Rydberg blockade on a triangulated polyhedron with 11 vertices, at detuning Δ = 4

Among 11 atoms, the blockaded pairs are the path 1–2–…–11, 1–3, 1–9, 1–11, 2–6, 2–11, 3–5, 3–6, 3–9, 4–8, 4–9, 5–8, 6–8, 6–11, 7–10, 7–11, 8–10, 9–11. No such pair may be doubly excited. In units of half the Rabi frequency, H = −Σ σˣᵢ − Δk on the allowed configurations, where k counts excited atoms and Δ = 4. Bound the lowest energy E₀.

Bounds, including those on Hψ/ψ, ⟨k⟩ and the cliques' levels, are rounded outwards (lower ones down, upper ones up). Widths come from the printed bounds.

Keeping the blockade only inside the cliques {1,2}, {3,4,5}, {6,7,11}, {8,9,10} enlarges the space, which can only lower the energy. Each clique is then a superatom whose drive grows as √size, with lowest level −(4 + √(16 + 4×3))/2 > −4.646 and −(4 + √(16 + 4×2))/2 > −4.45, so E₀ ≥ −3×4.646 − 4.45 = −18.388.

Off-diagonal elements are ≤ 0, so E₀ ≥ min Hψ/ψ for any ψ > 0 (Barta). The N(k) configurations with k excitations leave at most F(k) atoms free to be excited. Take ψ = 1.67ᵏ. Then Hψ/ψ (last column) is lowest for an excited set that leaves the most free:
k | N | such a set | its free atoms | F | −k/1.67 − 4k − 1.67F ≥
0 | 1 | {} | {1…11} | 11 | −18.37
1 | 11 | {1} | {4…8,10} | 6 | −14.62
2 | 28 | {1,4} | {6,7,10} | 3 | −14.21
3 | 15 | {1,4,6} | {10} | 1 | −15.47
4 | 2 | {1,4,6,10} | {} | 0 | −18.4
So this ψ gives E₀ ≥ −18.40. From above, ψ = 7.2ᵏ weights the rows by N×51.84ᵏ, mostly k = 3 (12.6%) and k = 4 (87.0%). The unrounded weights give ⟨k⟩ ≥ 3.865, so E₀ ≤ −(4 + 2/7.2)⟨k⟩ ≤ −16.53.

Now let ψ be any function of k. Barta gives E₀ ≥ −17.03 if every ratio r(k) = ψ(k+1)/ψ(k) has F(k)r(k) ≤ 17.03 − 4k − k/r(k−1). Rounding each down:
  r(0) = 17.03/11 → 1.548
  r(1) = (17.03 − 4 − 1/1.548)/6 → 2.064
  r(2) = (17.03 − 8 − 2/2.064)/3 → 2.687
  r(3) = (17.03 − 12 − 3/2.687)/1 → 3.913
and finally 17.03 − 16 − 4/3.913 ≈ 0.0078 ≥ 0. This is a tridiagonal eigenproblem with squared off-diagonals (k+1)F(k) = 11, 12, 9, 4. Rayleigh's upper bound replaces F(k) by its mean (k+1)N(k+1)/N(k), giving 11, 2²×28/11 ≈ 10.2, 3²×15/28 ≈ 4.82, 4²×2/15 ≈ 2.13.

Or each excited atom brings its own factor:
atoms | neighbours | factor | true occupation ≈
1, 2, 4, 5, 7, 10 | 1: {2,3,9,11} | 2.05 | 0.47
3, 8, 11 | 3: {1,2,4,5,6,9} | 0.5 | <0.0001
6, 9 | 6: {2,3,5,7,8,11} | 2.05 | 0.47
Of the 57 configurations, none is worse than the first of these three:
  {3,8,11} excited, none free: −12 − 3/0.5 ≥ −18.000
  {2,5,7,9} excited, none free: −16 − 4/2.05 ≥ −17.952
  none excited, all free: −8×2.05 − 3×0.5 ≥ −17.900
So E₀ ≥ −18.000, against −18.40 with one factor.

Barta's and Rayleigh's bounds, each optimized separately, with parameters counted after symmetry and widths relative to the 0.94686 that driving provably gains below −16:
  ψ(k), from the two tridiagonal eigenvalues (4 parameters): [−17.0240, −16.5445], 51%
  a factor per excited atom (3 parameters): [−17.9472, −16.7281], 129%
  × a function of k (6 parameters): [−17.0203, −16.7324], 30%
  × a factor per free atom (9 parameters): [−16.9582, −16.9291], 3.1%
  × second-neighbour pair factors (13 parameters): [−16.946863, −16.946860], <0.001%
  eigenvector (all 57 configurations): [−16.946861, −16.946860]

Eigenvectors also give E₀ ≥ −16.0036 at Δ = 3.75 and −17.8961 at 4.25. By concavity in Δ, the ground state's ⟨k⟩ lies between 4(16.94686 − 16.0036) = 3.77304 and 4(17.8961 − 16.94686) = 3.79696. So a measurement finds one of the 2 maximum independent sets with probability ≥ ⟨k⟩ − 3 ≥ 0.77304 (numerically 0.80).